Testing the harmonic approximation for a cosh-type well on the line

(a) A particle on the line has H = −d²/dx² + V with V = (1/2) cosh²x − 4 sech²x (ħ²/2m = 1). E₀ is its lowest energy. Let C be the estimate of E₀ from the harmonic approximation at the minimum of V. Prove or refute the claim E₀ ≥ C.
(b) As in (a), with V = cosh²x − 4 sech²x.
(c) As in (a), with V = 9 cosh²x − 4 sech²x.

Bounds are rounded outwards (lower ones down, upper ones up), and in the proof C is rounded towards E₀. Gaps and percentages come from the rounded numbers as printed.

(a) The ground state has no node, so work among even states. Put y = sech²x ∈ (0, 1], so that y′ = −2y tanh x, tanh²x = 1 − y and V = 1/(2y) − 4y.

V is least at x = 0, where V ≈ −7/2 + (9/2)x², a 1-dimensional oscillator. So C = −7/2 + √(9/2) = 3√2/2 − 7/2 > −1.379.

The state ψ = (sech x)^a has ⟨yⁿ⁺¹⟩/⟨yⁿ⟩ = 2(a + n)/(2a + 2n + 1), and kinetic energy a²/(2a + 1). So ⟨H⟩ = a²/(2a + 1) + (2a − 1)/(4(a − 1)) − 8a/(2a + 1), which has a minimum near a = 2.14, and a = 2 gives E₀ ≤ 4/5 + 3/4 − 16/5 = −33/20 = −1.65. That is less than C, so the claim is false.

A valid lower bound. For real W(x), integrating ‖ψ′ + Wψ‖² by parts gives H = A†A + U, with A = d/dx + W and U = V + W′ − W². As A†A ≥ 0, E₀ ≥ inf U, and a number lies under U if the difference can be written with no negative term. With W = (a + by) tanh x, U = 1/(2y) − a² + (a² − 2ab + a − 2b − 4)y + (2ab − b² + 3b)y² + b²y³, and inf U is largest near a = 2.01 and b = −0.239. For W = (61/30 − 4y/15) tanh x,
  W′ = 77y/30 − 4y²/5 and W² = 3721/900 − 4697y/900 + 52y²/45 − 16y³/225
  U = 1/(2y) − 3721/900 + 3407y/900 − 88y²/45 + 16y³/225
  y(U + 26/15) = 1/2 − 2161y/900 + 3407y²/900 − 88y³/45 + 16y⁴/225 = (1 − y)[(y − 1/2)²(41/24 − 16y/225) + (21/200)(y − 5/6)²] ≥ 0
so E₀ ≥ −26/15 > −1.734.

So −1.734 ≤ E₀ ≤ −1.650, a gap of 4.6% of the zero-point energy (1.83). Numerically (uncertified) E₀ ≈ −1.6741. On the same scale the lower bound misses it by 3.3%, and the upper by 1.3%. C ≈ −1.3787 lies above the numerical E₀ by 16% of that scale.

(b) Put y = sech²x ∈ (0, 1], so that y′ = −2y tanh x, tanh²x = 1 − y and V = 1/y − 4y.

V is least at x = 0, where V ≈ −3 + 5x², a 1-dimensional oscillator. So C = −3 + √5 > −0.764.

The state ψ = (sech x)^a has ⟨yⁿ⁺¹⟩/⟨yⁿ⟩ = 2(a + n)/(2a + 2n + 1), and kinetic energy a²/(2a + 1). So ⟨H⟩ = a²/(2a + 1) + (2a − 1)/(2(a − 1)) − 8a/(2a + 1), which has a minimum near a = 2.41, and a = 5/2 gives E₀ ≤ 25/24 + 4/3 − 10/3 = −23/24 < −0.958. That is less than C, so the claim is false.

A valid lower bound. With W = (a + by) tanh x, U = 1/y − a² + (a² − 2ab + a − 2b − 4)y + (2ab − b² + 3b)y² + b²y³, and inf U is largest near a = 2.35 and b = −0.404. For W = (19/8 − 7y/16) tanh x,
  W′ = 13y/4 − 21y²/16 and W² = 361/64 − 247y/32 + 581y²/256 − 49y³/256
  U = 1/y − 361/64 + 223y/32 − 917y²/256 + 49y³/256
  y(U + 17/16) = 1 − 293y/64 + 223y²/32 − 917y³/256 + 49y⁴/256 = (1 − y)[(y − 2/3)²(109/96 − 49y/256) + 2(y − 95/192)² + 317/55296] ≥ 0
so E₀ ≥ −17/16 > −1.063.

So −1.063 ≤ E₀ ≤ −0.958, a gap of 5.2% of the zero-point energy (2.02). Numerically (uncertified) E₀ ≈ −0.9843. On the same scale the lower bound misses it by 3.9%, and the upper by 1.3%. C ≈ −0.7639 lies above the numerical E₀ by 11% of that scale.

(c) Put y = sech²x ∈ (0, 1], so that y′ = −2y tanh x, tanh²x = 1 − y and V = 9/y − 4y.

V is least at x = 0, where V ≈ 5 + 13x², a 1-dimensional oscillator. So C = 5 + √13 < 8.606.

With W = (a + by + ky²) tanh x, U = 9/y − a² + (a² − 2ab + a − 2b − 4)y + (2ab − 2ak − b² + 3b − 4k)y² + (2ak + b² − 2bk + 5k)y³ + (2bk − k²)y⁴ + k²y⁵, and inf U is largest near a = 6.55, b = −4.52 and k = 1.64. For W = (13/2 − 9y/2 + 5y²/3) tanh x,
  W′ = 31y/2 − 121y²/6 + 25y³/3 and W² = 169/4 − 403y/4 + 1205y²/12 − 683y³/12 + 160y⁴/9 − 25y⁵/9
  U = 9/y − 169/4 + 449y/4 − 1447y²/12 + 261y³/4 − 160y⁴/9 + 25y⁵/9
  y(U − 259/30) = 9 − 3053y/60 + 449y²/4 − 1447y³/12 + 261y⁴/4 − 160y⁵/9 + 25y⁶/9 = (y − 9/10)²[(y − 3/5)²[(1 − y)(20/3 − 25y/9) + 13] + 8(y − 337/480)² + 191/28800] + (657/10000 − 181y/3000) ≥ 0
so E₀ ≥ 259/30 > 8.633. That exceeds C, so the claim is true here.

Upper bound. The mean energy of any trial state is at least E₀. The state ψ = (sech x)^a has ⟨yⁿ⁺¹⟩/⟨yⁿ⟩ = 2(a + n)/(2a + 2n + 1), and kinetic energy a²/(2a + 1). So ⟨H⟩ = a²/(2a + 1) + 9(2a − 1)/(2(a − 1)) − 8a/(2a + 1), which has a minimum near a = 4.32, and a = 9/2 gives E₀ ≤ 81/40 + 72/7 − 18/5 = 2439/280 < 8.711.

A more flexible state does better. Take ψ = (1 − y/2)φ with φ = (sech x)^(11/2), so that ψ′/φ = (15y/4 − 11/2) tanh x. Averaging over the normalized φ², ⟨yⁿ⁺¹⟩/⟨yⁿ⟩ = (2n + 11)/(2(n + 6)), so ⟨1/y⟩ = 10/9, ⟨y⟩ = 11/12, ⟨y²⟩ = 143/168 and ⟨y³⟩ = 715/896. Then
  norm = ⟨1 − y + y²/4⟩ = 1 − 11/12 + 143/672 = 199/672
  kinetic = ⟨121/4 − 143y/2 + 885y²/16 − 225y³/16⟩ = 121/4 − 1573/24 + 42185/896 − 160875/14336 = 24431/43008
  potential = ⟨9/y − 9 − 7y/4 + 4y² − y³⟩ = 10 − 9 − 77/48 + 143/42 − 715/896 = 769/384
and E₀ ≤ (24431/43008 + 769/384)/(199/672) < 8.681.

So 8.633 ≤ E₀ ≤ 8.681, a gap of 1.3% of the zero-point energy (3.68). Numerically (uncertified) E₀ ≈ 8.6765. On the same scale the lower bound misses it by 1.2%, and the upper bounds 8.711 and 8.681 by 0.94% and 0.12%. C ≈ 8.6056 lies below the numerical E₀ by 1.9% of that scale.